Bosons with three-body repulsion on the square lattice at filling 1

Each site of the infinite square lattice holds any number of bosons, n = b†b. A site has 4 neighbours.
H = −Σ_⟨ij⟩ K_ij + Σ u_i, with K_ij = b_i†b_j + h.c. and u = −¼n(n − 1) + n(n − 1)(n − 2).
Bound e, the lowest energy per site at mean density ⟨n⟩ = 1.

Bounds and percentage ranges are rounded outwards (lower ends down, upper ends up). Gaps and other percentages come from the printed numbers.

Anderson's bound writes H as a sum of overlapping cluster Hamiltonians h, each at least its lowest level. A chemical potential handles the density: replacing u by v = u + 3.3n shifts e by 3.3. Each h conserves N = Σ n, so small N can be diagonalized (levels at or near the minimum are rounded down, to certified floors). For the tail of large N, h is bounded by a sum of one-site floors, since ±K_ij ≤ n_i + n_j.
A bond has h = −K₁₂ + ¼(v₁ + v₂). On |1, 1⟩, |2, 0⟩ (symmetrized) it is [1.65, −2; −2, 1.525]. For N = 0…4 the lowest levels are 0, −0.175, −0.4135, −0.4, 0.01. For whole n the floor is 0.25n³ − 0.8125n² + 0.3875n ≥ n − 2.475 on each end, so h ≥ N − 4.95, which is at least 0.05 from N = 5 on. So e ≥ −3.3 + 2 × (−0.4135) ≥ −4.127.

For the star of bonds around a site, let h be 0.56u + 1.69n at the centre, plus the mean of 0.44u + 1.71n − 2K over its 4 neighbours. For N = 0…8 the lowest levels are 0, −0.124, −0.272, −0.394, −0.47, −0.4901, −0.446, −0.329, −0.126, and none is below 0.181 from there to N = 12. For whole n the floor is 0.56n³ − 1.82n² + 0.95n ≥ 0.6n − 2.1 on the centre and 0.11n³ − 0.3575n² + 0.175n ≥ 0.6n − 1.5225 on each of 4 tips, so h ≥ 0.6N − 8.19, which is at least −0.39 from N = 13 on. The stars add up to H with u replaced by u + 3.4n, so e ≥ −3.4 − 0.4901 ≥ −3.891.

Trial states bound e from above. The best Gutzwiller product of one-site states that was found has probabilities P(0), P(1), … ≈ 0.315, 0.412, 0.232, 0.039, 0.002, <0.001, … with |⟨b⟩| = 0.98. From its unrounded amplitudes, on-site energy 0.097 and hopping −3.835 give e ≤ −3.738. Products of clusters of 2 sites, holding 1/4 of the bonds, give −3.745. Those of 4 sites, holding 1/2 of the bonds, give −3.753.

In the table, a cluster's bonds first have equal weights within a class, each with its share of its ends. Then each u, n and bond gets its own weight. The chemical potential is optimized for every entry. Sectors up to the listed N are certified one by one, on symmetric states, which hold the lowest level by Perron–Frobenius. A double star is a bond and every bond that touches it. Gaps from the reweighted bounds to −3.753 are relative to T = 3.84, the size of the hopping energy in the cluster product.
clusters | sites | N ≤ | states in the largest sector | e ≥ (equal) | e ≥ (reweighted) | gap | seconds
bonds | 2 | 24 | 13 | −4.127 | −4.127 | 9.7% | 0.04
4-rings | 4 | 10 | 47 | −3.933 | −3.933 | 4.7% | 0.03
stars | 5 | 13 | 194 | −3.891 | −3.891 | 3.6% | 0.2
two 4-rings on one bond | 6 | 15 | 3936 | −3.878 | −3.873 | 3.1% | 0.8
double stars | 8 | 24 | 71785 | −3.853 | −3.844 | 2.4% | 37

Once averaged over the lattice's symmetries, a state has the same ⟨n⟩, ⟨u⟩ and ⟨K⟩ throughout each class, and reweighting exploits that. The optimum of the equally weighted double stars has these uncertified averages:
part | averages | its best share of the class's u or K
α: 2 sites of degree 4 | ⟨n⟩ = 1.00, ⟨u⟩ = 0.049 | 0.69
β: 6 sites of degree 1 | ⟨n⟩ = 1.00, ⟨u⟩ = 0.025 | 0.31
1 bond α–α | ⟨K⟩ = 1.90 | 0.30
6 bonds α–β | ⟨K⟩ = 1.95 | 0.70
After reweighting, ⟨u⟩ = 0.045 on sites and ⟨K⟩ = 1.94 on bonds. Leaving the weights of n, of u or of the bonds unoptimized gives −3.848, −3.846 or −3.852. With all weights free, also making equivalent sites agree on every P(n) up to n = 4 gives −3.843. At the reweighted optimum (−3.844) the 8-site cluster has N = 8, and P(n) ≈ 0.301, 0.431, 0.235, 0.032, 0.001, <0.001, … on a site of degree 4, against 0.312, 0.416, 0.233, 0.037, 0.002, <0.001, … in the cluster product. Thus −3.843 ≤ e ≤ −3.753, and the Gutzwiller bound is too high by 0.39% to 2.8% of T.

With the hopping scaled by s, using reweighted two 4-rings on one bond:
s | e ≥ | Gutzwiller e ≤ | its largest |⟨b⟩|
1/4 | −1.004 | −0.947 | 0.93
1/2 | −1.940 | −1.849 | 0.96
3/4 | −2.901 | −2.785 | 0.97
5/4 | −4.851 | −4.701 | 0.98
3/2 | −5.834 | −5.671 | 0.99
2 | −7.809 | −7.624 | 0.99
As e is concave in s, the true hopping energy at s = 1 is at least (−7.809 + 3.753)/1 = −4.056 and at most (−3.753 + 1.004)/0.75 < −3.665.